Magnetization steps of spins 5/2 on a vertex-sharing pair of tetrahedra

All 7 sites have spin s = 5/2. H = Σ J Sᵢ·Sⱼ over 12 bonds:
J = 1 on 1–2, 1–3, 1–4, 2–3, 2–4, 3–4, 4–5, 4–6, 4–7, 5–6, 5–7, 6–7
Bound the lowest energy E(S) of each total spin. With M the total Sᶻ, which M are provably the ground state's in H − hM?

Bounds on E(S) are rounded outwards (lower ones down, upper ones up). Gaps, steps and percentages come from the printed numbers.

The polarized state has E(35/2) = 12×6.25 = 75. A magnon Σ uᵢS⁻ᵢ lowers this by ε if εuᵢ = Σⱼ J sⱼ(uᵢ − uⱼ). Here Σⱼ J sⱼ is 7.5 on {1,2,3,5,6,7} and 15 on {4}, which leads to ε(ε − 5/2)(ε − 10)⁴(ε − 35/2) = 0. The largest ε is 17.5. With each spin split into 2s spins 1/2, magnons are bosons whose hard cores and SᶻSᶻ repulsion (J > 0) only raise the energy, so E(35/2 − k) ≥ 75 − 17.5k, and ε is the saturation field. A mode with this ε has u = 1 on {1,2,3,5,6,7} and −6 on {4}.

For S = 25/2, split H − 6M into solvable pieces, whose minima add up to a lower bound. S(A) sums the spins on the sites A, and a ⊗ b → c gives the sizes of two spins and of their sum. M′ is a piece's own M:
  0.4 S₄·S(1,2,3,5,6,7) is least at 5/2 ⊗ 15 → 25/2: 0.4×(−40) = −16
  0.2 S(1,2,3)² − 3M′ is least at spin 13/2: 0.2×48.75 − 3×(13/2) = −9.75; likewise S(5,6,7)²
  0.3 S(1,2,3,4)² − 3M′ is least at spin 4: 0.3×20 − 3×4 = −6; likewise S(4,5,6,7)²
Bonds in several pieces get their full J: 0.6 + 0.4 = 1 on 1–2, 1–4 (and bonds equivalent by symmetry). The pieces' fields total 2×3 = 6 on every site. Subtract the squares' s(s+1) terms, 31.5. The sum is −16 − 2×9.75 − 2×6 − 31.5 = −79, so at M = S, E(S) ≥ −79 + 6S.

A moment bound minimizes ⟨H⟩ requiring only ⟨O†O⟩ ≥ 0 for spin polynomials O of a given degree (at degree 3, scalars and vectors on connected sites), and that S² acts as S(S+1) in the moments used. From degree 2 it also uses two facts about a sector's lowest state: ⟨[H, Sᵢ·Sⱼ×Sₖ]⟩ = 0, and ⟨[O, [H, O]]⟩ ≥ 0 for O = Σ c Sᵢ·Sⱼ. At S = 25/2 the sizes are 3 (<0.1 s), 19 (<0.1 s) and 62 (0.1 s) moments. Certified bounds on E(S), with the pieces retuned for each S:
S | multiplets | magnons ≥ | pieces ≥ | degree 1 ≥ | degree 2 ≥ | degree 3 ≥ | trial ≤
33/2 | 6 | 57.50 | 56.42 | 34.99 | 57.49 | 57.49 | 57.50
31/2 | 21 | 40.00 | 39.18 | 18.49 | 40.99 | 40.99 | 41.01
29/2 | 56 | 22.50 | 23.32 | 2.99 | 25.49 | 25.49 | 25.51
27/2 | 126 | 5.00 | 8.93 | −4.57 | 10.99 | 10.99 | 11.01
25/2 | 252 | −12.50 | −3.89 | −9.84 | −2.51 | −2.51 | −2.49
23/2 | 455 | −30.00 | −10.00 | −14.61 | −7.78 | −7.76 | −7.49
21/2 | 750 | −47.50 | −15.00 | −18.88 | −12.54 | −12.51 | −12.49
19/2 | 1140 | −65.00 | −19.00 | −22.65 | −16.79 | −16.76 | −16.49
17/2 | 1610 | −82.50 | −23.00 | −25.92 | −20.54 | −20.51 | −20.49
15/2 | 2121 | −100.00 | −26.00 | −28.69 | −23.80 | −23.76 | −23.49
13/2 | 2604 | −117.50 | −29.00 | −30.96 | −26.55 | −26.51 | −26.49
11/2 | 2975 | −135.00 | −31.00 | −32.72 | −28.80 | −28.76 | −28.49
9/2 | 3150 | −152.50 | −33.00 | −33.99 | −30.54 | −30.51 | −30.49
7/2 | 3060 | −170.00 | −34.00 | −34.75 | −31.79 | −31.76 | −31.49
5/2 | 2666 | −187.50 | −35.00 | −35.01 | −32.54 | −32.51 | −32.49
3/2 | 1974 | −205.00 | −35.00 | −34.74 | −32.78 | −32.76 | −32.49
1/2 | 1050 | −222.50 | −35.00 | −33.91 | −32.51 | −32.51 | −32.49

Relative to the spectrum's width, about 75 + 32.49 = 107.49, the worst gaps to the trial energies are 177% for magnons (at S = 1/2), 2.3% for pieces (at S = 1/2), 21% for degree 1 (at S = 29/2), 0.29% for degree 2 (at S = 11/2) and 0.25% for degree 3 (at S = 3/2).

M = S is lowest wherever its trial energy − hS is below the lower bound − hS′ of every other spin S′. That proves these steps below saturation:
  M = 5/2 between h = −32.49 + 32.76 = 0.27 and −31.76 + 32.49 = 0.73
  M = 9/2 between h = −30.49 + 31.76 = 1.27 and −28.76 + 30.49 = 1.73
  M = 13/2 between h = −26.49 + 28.76 = 2.27 and −23.76 + 26.49 = 2.73
  M = 17/2 between h = −20.49 + 23.76 = 3.27 and −16.76 + 20.49 = 3.73
  M = 21/2 between h = −12.49 + 16.76 = 4.27 and −7.76 + 12.49 = 4.73
  M = 25/2 between h = −2.49 + 7.76 = 5.27 and 10.99 + 2.49 = 13.48
  M = 27/2 between h = 11.01 + 2.51 = 13.52 and 25.49 − 11.01 = 14.48
  M = 29/2 between h = 25.51 − 10.99 = 14.52 and 40.99 − 25.51 = 15.48
  M = 31/2 between h = 41.01 − 25.49 = 15.52 and 57.5 − 41.01 = 16.49
  M = 33/2 between h = 57.5 − 40.99 = 16.51 and 75 − 57.5 = 17.5
The widest of these, at 5/7 of the full M, spans 47% of the saturation field. The table leaves M = 1/2, 3/2, 7/2, 11/2, 15/2, 19/2 and 23/2 undecided.